Rabi model with a Kerr term: which of two sectors lies lower

A doublet (σz = ±1, σ₊ = σ₋† = |↑⟩⟨↓|) couples to an untruncated oscillator a. In units of a's quantum,
H = a†a + 0.25σz + 0.5a†²a² + 0.2(a + a†)(σ₊ + σ₋).
E₁ is the lowest energy among the states that H connects to |0,↓⟩ (no quanta), and E₂ the same for |0,↑⟩. Enclose E₂ − E₁.

Bounds are rounded outwards (lower ones down, upper ones up), and pivots are rounded down. Gaps come from the printed numbers.

First sector. aσ₊ annihilates |0,↓⟩, and a†σ₊ and a†σ₋ alternately generate |0,↓⟩, |1,↑⟩, |2,↓⟩, |3,↑⟩, |4,↓⟩, …. In this chain d(n) = ⟨n|H|n⟩ and β(n) = ⟨n−1|H|n⟩², counting sites from 0.
|2j,↓⟩: d(2j) = 2j − 0.25 + 0.5(2j)(2j−1) = 2j² + j − 0.25, β(2j) = 0.04(2j).
|2j+1,↑⟩: d(2j+1) = (2j+1) + 0.25 + 0.5(2j+1)(2j) = 2j² + 3j + 1.25, β(2j+1) = 0.04(2j+1).
Thus d = −0.25, 1.25, 2.75, 6.25, 9.75, 15.25, 20.75, 28.25, … and β = 0, 0.04, 0.08, 0.12, 0.16, 0.2, 0.24, 0.28, ….

Second sector. aσ₋ annihilates |0,↑⟩, and a†σ₋ and a†σ₊ alternately generate |0,↑⟩, |1,↓⟩, |2,↑⟩, |3,↓⟩, |4,↑⟩, ….
|2j,↑⟩: d(2j) = 2j + 0.25 + 0.5(2j)(2j−1) = 2j² + j + 0.25, β(2j) = 0.04(2j).
|2j+1,↓⟩: d(2j+1) = (2j+1) − 0.25 + 0.5(2j+1)(2j) = 2j² + 3j + 0.75, β(2j+1) = 0.04(2j+1).
Thus d = 0.25, 0.75, 3.25, 5.75, 10.25, 14.75, 21.25, 27.75, … and β = 0, 0.04, 0.08, 0.12, 0.16, 0.2, 0.24, 0.28, ….

In the first sector, ψ = (20, −3) has Σψ² = 409 and Σdψ² = −100 + 11.25 = −88.75, and the links subtract 2(60√0.04) ≥ 24, so ⟨H⟩ ≤ (−88.75 − 24)/409 ≤ −0.275. For any weight q > 0, a link can lower the energy by at most qψ(n)² + (β/q)ψ(n−1)², by a completed square. So H ≥ diag R, with R(n) = d(n) − q(n) − β(n+1)/q(n+1) and q(0) = 0. In the second sector, q(2j) = 1.25(2j) and q(2j+1) = 1.25(2j+1) give
R(2j) = 2j² + j + 0.25 − 1.25(2j) − 0.032 = 2j² − 1.5j + 0.218,
R(2j+1) = 2j² + 3j + 0.75 − 1.25(2j+1) − 0.032 = 2j² + 0.5j − 0.532.
Beyond site 3, R(n) ≥ R(4) = 5.218 ≥ x = 0.175, so there the pivots of H − x, eliminated inwards by p(n) = d(n) − x − β(n+1)/p(n+1), are at least q(n). From q(4) = 5, rounding down:
p(3): 5.575 − 0.16/5 → 5.543
p(2): 3.075 − 0.12/5.543 → 3.053
p(1): 0.575 − 0.08/3.053 → 0.548
p(0): 0.075 − 0.04/0.548 → 0.002
All are positive, so E₂ ≥ 0.175 > −0.275 ≥ E₁.

Conversely, for E₂, ψ = (20, −7, 1) has Σψ² = 450 and Σdψ² = 100 + 36.75 + 3.25 = 140, and the links subtract 2(140√0.04 + 7√0.08) ≥ 59.95, so ⟨H⟩ ≤ (140 − 59.95)/450 ≤ 0.178. For E₁, q(2j) = 1.25(2j) and q(2j+1) = 1.25(2j+1) give
R(2j) = 2j² + j − 0.25 − 1.25(2j) − 0.032 = 2j² − 1.5j − 0.282,
R(2j+1) = 2j² + 3j + 1.25 − 1.25(2j+1) − 0.032 = 2j² + 0.5j − 0.032.
Beyond site 3, R(n) ≥ R(4) = 4.718 ≥ x = −0.278, and from q(4) = 5:
p(3): 6.528 − 0.16/5 → 6.496
p(2): 3.028 − 0.12/6.496 → 3.009
p(1): 1.528 − 0.08/3.009 → 1.501
p(0): 0.028 − 0.04/1.501 → 0.001
Hence 0.45 ≤ E₂ − E₁ ≤ 0.178 + 0.278 = 0.456.

With more digits, and the two gaps' sum relative to the splitting of about 0.454:
last site kept | E₁ | E₂ | both gaps/splitting | decided | time
1 | [−0.27677, −0.27620] | [0.1761, 0.1799] | 0.0096 | yes | 8 ms
2 | [−0.2766675, −0.2766625] | [0.176852, 0.176885] | 8.4e-5 | yes | 6 ms
3 | [−0.276665399, −0.276665384] | [0.17686316, 0.17686330] | 3.4e-7 | yes | 8 ms
So 0.45352854 ≤ E₂ − E₁ ≤ 0.45352870 from the last row, against 0.5 without the coupling. The last row's upper states have ⟨a†a⟩ ≈ 0.0178 and ⟨σz⟩ ≈ −0.965, against ⟨a†a⟩ ≈ 0.120 and ⟨σz⟩ ≈ 0.764 (uncertified).

With the couplings scaled by λ:
λ | E₂ − E₁
0.25 | [0.496, 0.497]
0.5 | [0.487, 0.488]
0.75 | [0.472, 0.473]
1 | [0.453, 0.454]
1.25 | [0.431, 0.432]
1.5 | [0.408, 0.409]
2 | [0.359, 0.360]